30 + 12 unequal charges on the sphere S² with the logarithmic repulsion −ln r

42 classical particles lie on the unit sphere in ℝ³: 30 of kind A with charge q = 1 and 12 of kind B with charge q = 3. A pair at chord distance r has the energy qq′ times −ln r. Enclose the lowest total energy E₀.

Bounds are rounded outwards (lower ones down, upper ones up). Unless stated otherwise, gaps come from the printed bounds, and shares of the gap are rounded so that they add up.

With t = x·y = 1 − r²/2, two unit charges have f(t) = −½ ln(2 − 2t). The zonal polynomials of S² are P₁ = t, P₂ = (3t² − 1)/2, P₃ = (5t³ − 3t)/2, P₄ = (35t⁴ − 30t² + 3)/8, … By the addition theorem, Σ_ij z_i z_j P_k(t_ij) ≥ 0 for any weights z.

First take z = q. Then any h = Σ c_k P_k ≤ f with c₁, c₂, … ≥ 0 gives E₀ ≥ [4356c₀ − 138h(1)]/2, as Σq = 66 and Σq² = 138. That is the Delsarte–Yudin problem for M = 726/23 ≈ 31.565 equal particles. If their low multipoles vanished, a particle's partners would have Σ t^j = M⟨t^j⟩ − 1, with the uniform average ⟨t^j⟩, that is −1, 9.5217, −1, 5.313, −1, 3.5093, … The best h of degree m touches f at the nodes t of their Gauss or Radau rule, with weights w, and proves 69 Σ w f. The table skips some m, and uses the unrounded t and w.
m | t (w) | f(t) | lower bound
1 | −0.033 (30.57) | −0.3627 | −765
2 | −1 (7.62), 0.288 (22.95) | −0.6931, −0.1766 | −644
3 | −0.593 (15.18), 0.521 (15.38) | −0.5795, 0.02137 | −584.6
4 | −1 (3.36), −0.320 (15.51), 0.626 (11.69) | −0.6931, −0.4852, 0.1448 | −563.2
5 | −0.786 (8.34), −0.048 (13.39), 0.701 (8.84) | −0.6365, −0.3701, 0.2572 | −551.3
9 | −0.947 (2.26), −0.688 (5.91), −0.224 (8.38), 0.320 (8.34), 0.777 (5.68) | −0.6796, −0.6083, −0.4476, −0.1536, 0.4030 | −543.26

A single h touches f at the same t for all pairs, whatever their charges. Instead give pairs of the kinds a and b their own h_ab = c_ab + Σ G_k[a, b] P_k ≤ f. If the matrices G_k are positive semidefinite, each multipole term T_k = ½ Σ_ij q_i q_j G_k[a_i, a_j] P_k(t_ij) is nonnegative, and E is a constant plus Σ_pairs qq′(f − h_ab) + Σ T_k. A certificate of degree 4, checked in interval arithmetic, is
h_AA = −0.23008 + 0.6691 P₁ + 0.2928 P₂ + 0.1449 P₃ + 0.0581 P₄
h_AB = −0.23105 + 0.6566 P₁ + 0.2763 P₂ + 0.1252 P₃ + 0.0434 P₄
h_BB = −0.23355 + 0.6444 P₁ + 0.2608 P₂ + 0.1088 P₃ + 0.0328 P₄
The G_k pass an exact positivity test, with determinants 4.4×10⁻⁵, 2.1×10⁻⁵, 9.0×10⁻⁵, 2.2×10⁻⁵. The constant is qq′c_ab for each pair, less ½q² Σ_k G_k[a, a] for each particle:
E₀ ≥ 435 × (−0.23008) + 1080 × (−0.23105) + 594 × (−0.23355) − 15 × 1.1649 − 54 × 1.0468 = −562.3482.

Semidefinite programs give the best certificates. The middle columns are the dual optimum's nearest shell with at least 0.05 partners, as t (partners), and are uncertified.
degree | A around A | A around B | B around B | lower bound | seconds
1 | 0.002 (29) | −0.03 (30) | −0.063 (11) | −765 | 0.07
2 | 0.335 (22.53) | 0.291 (21.86) | 0.246 (8.51) | −644 | 0.09
4 | 0.687 (12.86) | 0.627 (9.78) | 0.563 (4.99) | −562.3 | 0.2
7 | 0.845 (7.29) | 0.759 (4.01) | 0.67 (3.87) | −541.72 | 0.3
11 | 0.89 (3.31) | 0.79 (5.62) | 0.662 (2.33) | −539.243 | 0.5
18 | 0.892 (3.12) | 0.799 (5.17) | 0.68 (1.99) | −538.964 | 1.0
24 | 0.892 (2.69) | 0.799 (5.94) | 0.68 (1.43) | −538.9607 | 1.2

The best of 800 numerical descents (point group C1) has its nearest pairs in these ranges (up to four in a row).
pairs | t (partners) | energy of all such pairs
A around A | 0.91 to 0.85 (3.53), 0.77 to −0.99 (25.47) | −86.71169
A around B | 0.82 to 0.76 (4.33), 0.59 to −0.06 (11.42), −0.14 to −1 (14.25) | −281.78274
B around B | 0.71 to 0.67 (2.5), 0.43 to 0.23 (1.33), 0.13 to 0.1 (0.5), 0.03 to −0.11 (2.33) | −170.36716
So −538.9607 ≤ E₀ ≤ −538.8615. Relative to the correlation energy (the 131.5 saved over random positions), the gap is 3.3% with a single h of degree 9, and with matrices 172% at degree 1, 80% at 2, 18% at 4, 2.2% at 7, 0.29% at 11, 0.078% at 18 and 0.075% at 24.

From unrounded values, the last gap comes from f − h on AA pairs (24%), f − h on AB pairs (15%), T₁₃ (11%), T₁₄ (10%) and other terms, each no larger (40% in all). In the degree-24 certificate, the top eigenvectors of G₁, G₂, …, times the charges, weight a B 2.91, 2.73, 2.46, 2.12, 1.71, 1.24, 0.74, 0.21 times as much as an A, against the charge ratio 3.